Weighted clusters for the transverse-field Ising ferromagnet on a bond-depleted dice lattice, J = (−1, −0.6, −0.6), h = 2.5

Spins 1/2 with Pauli matrices X, Y, Z sit on an infinite dice lattice with 1/6 of its bonds removed. Its 2D cell has three sites (A, B, C), and B(1,−1) is B shifted by (1,−1) cells. Each cell's five bonds form three symmetry classes:
class 1, J₁ = −1: A–B, A–B(1,−1) (making chains)
class 2, J₂ = −0.6: A–B(0,−1) (making dimers)
class 3, J₃ = −0.6: A–C, A–C(1,−1) (making chains)
H = Σ J ZᵢZⱼ − h Σ Xᵢ counts each bond once, with h = 2.5. Bound the ground-state energy per site, e.

Bounds are rounded outwards (lower ones down, upper ones up). Unless stated otherwise, gaps and percentages come from the printed numbers.

Let z₁, z₂, z₃ be the means of ⟨ZZ⟩ over each class and x(A), x(B), x(C) those of ⟨X⟩ over each letter's sites. Then e = −(2/3)z₁ − 0.2 z₂ − 0.4 z₃ − (5/6)x(A) − (5/6)x(B) − (5/6)x(C). A site's X term anticommutes with its half of its bonds, of norm 1.9 at an A site, 1.3 at a B site and 0.6 at a C site. Their squares add, so e ≥ −(1/3)√(2.5² + 1.9²) − (1/3)√(2.5² + 1.3²) − (1/3)√(2.5² + 0.6²) ≥ −2.8430.

Any state bounds e from above. These repeat a unit along the given cell vectors, perhaps with commuting or disjoint gates on top, so that interval arithmetic can evaluate them on the infinite lattice.
optimized unit | repeated by | e ≤
three unentangled spins | (1,0) (0,1) | −2.5180
three spins with 5 commuting gates exp(−iθSᶻSᶻ), one a bond, in local axes | (1,0) (0,1) | −2.5990
one 15-site cluster | (2,−3) (1,1) | −2.5850
one 15-site cluster joined by three 4-site gates | (2,−1) (1,−3) | −2.6031

For Anderson's cluster bound, spread one cell's total couplings, −2 for z₁, −0.6 for z₂, −1.2 for z₃, −2.5 for x(A), −2.5 for x(B) and −2.5 for x(C), over the matching terms in a cluster, to make an operator W. Averaged over its symmetry copies, ⟨W⟩ = 3e in the ground state, so e ≥ λ/3 for its lowest eigenvalue λ. The weights can be tuned, and other terms added with weights that cancel over equivalent places, since neither changes that average. These are five of 35 clusters tried with tuned weights, each the best trade-off of bound and simplicity in its size range, except IV, picked as a weaker contrast:
I, a class-1 bond with four of its six neighbours: A, B, C, A(−1,1), A(0,1), B(1,−1)
II, A with its five neighbours and two further sites: A, B(0,−1), C, C(1,−1), B, B(1,−1), A(1,−1), A(−1,1)
III, A with its five neighbours and five further sites: A, B(0,−1), B, B(1,−1), A(1,0), A(0,1), B(1,0), C, C(1,−1), A(1,−1), A(−1,1)
IV, a class-2 bond with four of its six neighbours and five further sites: A, B(0,−1), A(−1,0), A(0,−1), C(0,−1), C, C(1,−1), A(1,−1), A(−1,1), B(−1,0), B(1,−2)
V, a hexagon with seven of its eleven neighbours: A, B, A(0,1), B(1,0), A(1,0), B(1,−1), C(1,0), A(1,1), B(0,−1), C, C(1,−1), A(1,−1), A(−1,1)

The table has certified lower bounds on e, with the number of free weights in brackets. The gap is from a row's best bound to the best trial state's energy, relative to that energy's magnitude, 2.6031.
cluster | sites | bonds by class | equal weights | tuned weights | added pair terms | added three-site terms | gap | seconds
I | 6 | 3+1+2 | −2.6866 | −2.6463 (6) | −2.6452 (15) | −2.6452 (44) | 1.6% | 0.2
II | 8 | 4+1+4 | −2.6770 | −2.6335 (4) | −2.6333 (8) | −2.6333 (19) | 1.2% | 0.2
III | 11 | 6+3+4 | −2.6640 | −2.6221 (8) | −2.6172 (28) | not run | 0.54% | 2
IV | 11 | 4+3+6 | −2.6804 | −2.6367 (8) | −2.6326 (28) | not run | 1.1% | 3
V | 13 | 6+4+6 | −2.6685 | −2.6216 (12) | −2.6152 (51) | not run | 0.46% | 28
On V, tuned weights close 72% of the gap from −2.6685 and added pair terms 9.8%.

Number the sites of III from 1 to 11. Each row's terms share its weight evenly.
for | terms | equal weight | mean in a ground state of that W | tuned weight
z₁ | 1–3, 1–4 | −2/3 | 0.369 | −1.5
z₁ | 3–11, 4–10 | −2/3 | 0.343 | −0.5
z₁ | 5–7, 6–7 | −2/3 | 0.314 | 0
z₂ | 1–2 | −0.2 | 0.199 | −0.3
z₂ | 3–6, 4–5 | −0.4 | 0.225 | −0.3
z₃ | 1–8, 1–9 | −0.6 | 0.223 | −0.9
z₃ | 8–11, 9–10 | −0.6 | 0.216 | −0.3
x(A) | 1 | −0.5 | 0.820 | −2.2
x(A) | 5, 6 | −1 | 0.925 | −0.1
x(A) | 10, 11 | −1 | 0.916 | −0.2
x(B) | 2 | −0.625 | 0.979 | −0.1
x(B) | 3, 4 | −1.25 | 0.870 | −2.4
x(B) | 7 | −0.625 | 0.907 | 0
x(C) | 8, 9 | −2.5 | 0.959 | −2.5
Equal weights let x(B) be 0.870 on site 3 but 0.979 on the equivalent site 2. Tuning gives these two terms the weights −1.2 and −0.10, and both means become 0.922 in a mixture of the tuned W's lowest states. With these rounded weights, interval Cholesky factorization proves W ≥ −7.8689, so e ≥ −2.6230. The table's −2.6221 comes from a separate certificate, with the weights tuned to seven decimals.

That optimum still tells apart operators that the lattice makes equivalent. Added terms equalize the sets (a) and (b) in turn, each the best of up to four tried, using two of the 20 further free weights.
set | added terms | mean just before its turn | weight
(a) | Z₁Z₅, Z₁Z₆ | 0.134 | −0.08
(a) | Z₅Z₁₀, Z₆Z₁₁ | 0.282 | 0.08
(b) | Z₂Z₁₀, Z₂Z₁₁ | 0.235 | 0.05
(b) | Z₃Z₅, Z₄Z₆ | 0.141 | −0.05
The 14 earlier weights are now −1.47, −0.51, −0.02, −0.28, −0.32, −0.9, −0.3, −2.29, −0.13, −0.08, −0.05, −2.45, 0, −2.5. With this rounding, W ≥ −7.8558, so e ≥ −2.6186, a gain of 0.0044. With unrounded weights, the two steps bring 74% and 26% of the gain. The table's −2.6172 comes from a separate certificate, with all 28 free weights tuned to seven decimals.

The best lower bound is the table's entry for V with added pair terms, whose certificate isn't printed. So −2.6152 ≤ e ≤ −2.6031, which is 0.0851 to 0.0972 below the unentangled state's −2.5180. Quantum Monte Carlo on 972 sites at temperature 1/10 gives an uncertified −2.6084 ± 0.0007.
uncertified mean | optimum of cluster V | best trial state | difference × coefficient in e
z₁ | 0.2540 | 0.2095 | 0.0297
z₂ | 0.1820 | 0.0920 | 0.0180
z₃ | 0.1589 | 0.1356 | 0.0093
x(A) | 0.9118 | 0.9359 | −0.0201
x(B) | 0.9271 | 0.9511 | −0.0200
x(C) | 0.9762 | 0.9821 | −0.0049
The last column adds up to 0.0120, which differs from cluster V's gap of 0.0121 owing to rounding.

Retuning cluster III, without added terms, at other values of h gives these bounds, beside some of its uncertified means:
h | e ≥ | x(A) | x(B) | x(C)
1 | −1.5013 | 0.31 | 0.39 | 0.67
1.5 | −1.7811 | 0.56 | 0.62 | 0.84
2 | −2.1702 | 0.81 | 0.84 | 0.94
3 | −3.0964 | 0.94 | 0.95 | 0.99
3.5 | −3.5802 | 0.96 | 0.97 | 0.99
4.5 | −4.5604 | 0.98 | 0.98 | 0.99
Used as a trial state at another h, the original ground state has energy e + (−(1/3)x(A) − (1/3)x(B) − (1/3)x(C))(h − 2.5), which can't be below that row's bound. Since e ≤ −2.6031, h = 3.5 gives (1/3)x(A) + (1/3)x(B) + (1/3)x(C) ≤ (−3.5802 + 2.6031)/(−1) ≤ 0.978 and h = 2 gives (1/3)x(A) + (1/3)x(B) + (1/3)x(C) ≥ (−2.1702 + 2.6031)/0.5 ≥ 0.865.